A wire network of eight cells at flux 1/10 per square

· 1 2 3 3
4 4 5 3 3
6 6 7 8 ·
6 6 · · ·

Equal digits mark the unit squares of one cell, and thin wires follow the cells' outlines. With f = 1/10 flux quanta per square, bound the lowest eigenvalue λ of (−i d/ds − a)², where a is the vector potential along a wire and junctions are Kirchhoff. In a superconductor, λ sets the Little–Parks shift of Tc.

Bounds are rounded outwards (lower ones down, upper ones up). Percentages come from the printed bounds.

From the picture's lower left corner, the junctions are at A(2, 4), B(3, 4), C(1, 3), D(2, 3), E(3, 3), F(0, 2), G(2, 2), H(3, 2), I(4, 2), J(2, 1), K(3, 1). A ring of length P whose flux is δ from an integer costs at least (2πδ/P)². Share out each wire's kinetic energy among rings:

cells enclosed | wires | P | flux | level | share | share×level ≥
2 | AB AD BE DE | 4 | 1/10 | π²/400 | 1/6 | 0.0041
1, 2 | AB AC BE CD DE | 6 | 1/5 | π²/225 | 1/3 | 0.0146
1, 4 | AC AD CF DG FG | 8 | 3/10 | 9π²/1600 | 1/6 | 0.0092
2, 3 | AB AD BI DE EH HI | 10 | 1/2 | π²/100 | 1/6 | 0.0164
3, 8 | BE BI EH HK IK | 10 | 1/2 | π²/100 | 1/3 | 0.0328
4, 6 | CD CF DG FJ GJ | 10 | 3/5 | 4π²/625 | 1/2 | 0.0315
6, 7 | FG FJ GH HK JK | 10 | 1/2 | π²/100 | 1/6 | 0.0164
7, 8 | GH GJ HI IK JK | 6 | 1/5 | π²/225 | 1/6 | 0.0073
1, 4, 5 | AC AD CF DE EH FG GH | 10 | 2/5 | 4π²/625 | 1/6 | 0.0105
2, 3, 5 | AB AD BI DG GH HI | 10 | 3/5 | 4π²/625 | 1/6 | 0.0105
6, 7, 8 | FG FJ GH HI IK JK | 12 | 3/5 | π²/225 | 1/3 | 0.0146
1, 4, 5, 7 | AC AD CF DE EH FG GJ HK JK | 12 | 1/2 | π²/144 | 1/6 | 0.0114
1, 2, 5, 7, 8 | AB AC BE CD DG EH GJ HI IK JK | 12 | 1/2 | π²/144 | 1/6 | 0.0114

No wire's shares may exceed 1 in all, and each wire collects share×level from every ring through it. The phase θ is for later.

wire | cells beside it | ℓ | θ = 2πf∫x dy | share used | cost per probability
AB | 2 | 1 | 0 | 1 | 0.0041 + 0.0146 + 0.0164 + 0.0105 + 0.0114 = 0.0570
AC | 1 | 2 | −π/5 | 1 | 0.0146 + 0.0092 + 0.0105 + 0.0114 + 0.0114 = 0.0571
AD | 1, 2 | 1 | −2π/5 | 1 | 0.0041 + 0.0092 + 0.0164 + 0.0105 + 0.0105 + 0.0114 = 0.0621
BE | 2, 3 | 1 | −3π/5 | 1 | 0.0041 + 0.0146 + 0.0328 + 0.0114 = 0.0629
BI | 3 | 5 | −2π | 2/3 | 0.0164 + 0.0328 + 0.0105 = 0.0597
CD | 1, 4 | 1 | 0 | 1 | 0.0146 + 0.0315 + 0.0114 = 0.0575
CF | 4 | 2 | 0 | 1 | 0.0092 + 0.0315 + 0.0105 + 0.0114 = 0.0626
DE | 2, 5 | 1 | 0 | 1 | 0.0041 + 0.0146 + 0.0164 + 0.0105 + 0.0114 = 0.0570
DG | 4, 5 | 1 | −2π/5 | 1 | 0.0092 + 0.0315 + 0.0105 + 0.0114 = 0.0626
EH | 3, 5 | 1 | −3π/5 | 1 | 0.0164 + 0.0328 + 0.0105 + 0.0114 + 0.0114 = 0.0825
FG | 4, 6 | 2 | 0 | 1 | 0.0092 + 0.0164 + 0.0105 + 0.0146 + 0.0114 = 0.0621
FJ | 6 | 5 | 2π/5 | 1 | 0.0315 + 0.0164 + 0.0146 = 0.0625
GH | 5, 7 | 1 | 0 | 1 | 0.0164 + 0.0073 + 0.0105 + 0.0105 + 0.0146 = 0.0593
GJ | 6, 7 | 1 | −2π/5 | 1 | 0.0315 + 0.0073 + 0.0114 + 0.0114 = 0.0616
HI | 3, 8 | 1 | 0 | 1 | 0.0164 + 0.0073 + 0.0105 + 0.0146 + 0.0114 = 0.0602
HK | 7, 8 | 1 | −3π/5 | 2/3 | 0.0328 + 0.0164 + 0.0114 = 0.0606
IK | 8 | 2 | −4π/5 | 1 | 0.0328 + 0.0073 + 0.0146 + 0.0114 = 0.0661
JK | 7 | 1 | 0 | 1 | 0.0164 + 0.0073 + 0.0146 + 0.0114 + 0.0114 = 0.0611

The cheapest wire bounds the whole, so λ ≥ 0.0570, set by AB and DE. From above, London's trial state has constant modulus. If its phase winds (0, 0, 1, 0, 0, 1, 0, 0) times around the cells, its loop currents 2πj obey Kirchhoff's equations, with lengths as resistances and winding − flux as the source:

4j₁ − j₂ − j₄ = −1/10
−j₁ + 4j₂ − j₃ − j₅ = −1/10
−j₂ + 8j₃ − j₅ − j₈ = 1 − 2/5
−j₁ + 6j₄ − j₅ − 2j₆ = −1/5
−j₂ − j₃ − j₄ + 4j₅ − j₇ = −1/10
−2j₄ + 8j₆ − j₇ = 1 − 2/5
−j₅ − j₆ + 4j₇ − j₈ = −1/10
−j₃ − j₇ + 4j₈ = −1/10

Thus j ≈ (−0.035854, −0.022824, 0.067714, −0.020590, −0.023158, 0.067736, −0.016932, −0.012304), and Σj×(right side) ≈ 0.09650. Times 4π², over the total length 30, this gives λ ≤ 0.1270. The windings (0, 0, 1, 0, 0, 0, 0, 0) give the next-lowest value, 0.1397.

Solving on each wire gives an exact count. The levels below k² number Σ⌊kℓ/π⌋ plus the negative pivots of the Hermitian matrix with diagonal Σ cot kℓ and off-diagonals −Σexp(iθ)/sin kℓ.

Here every kℓ is below π, so only the pivots count.

k | pivots, A to K | count
0.3372 | 6.96, 4.28, 4.87, 6.73, 3.94, 1.44, 4.97, 5.38, 2.79, 3.99, 0.0035 | 0
0.3373 | 6.95, 4.27, 4.87, 6.73, 3.94, 1.44, 4.96, 5.37, 2.79, 3.99, −0.0014 | 1

The count gives 0.113703 ≤ λ ≤ 0.113772. The rings reach 50% of that upper bound, and London's exceeds it by 12%.

The three methods at this and other fields:

flux f | rings' bound, best shares | λ | London's bound | windings
1/20 | 0.0275 | 0.0414 to 0.0415 | 0.0430 | (0, 0, 0, 0, 0, 0, 0, 0)
1/10 | 0.0589 | 0.113703 to 0.113772 | 0.127 | (0, 0, 1, 0, 0, 1, 0, 0)
1/5 | 0.0391 | 0.117 to 0.118 | 0.172 | (0, 0, 1, 1, 0, 1, 0, 0)
3/10 | 0.0749 | 0.147 to 0.148 | 0.304 | (0, 1, 1, 1, 0, 1, 0, 0)
2/5 | 0.0631 | 0.170 to 0.171 | 0.358 | (0, 1, 2, 1, 0, 1, 1, 0)
1/2 | 0.0867 | 0.129 to 0.130 | 0.310 | (0, 1, 2, 1, 0, 2, 1, 0)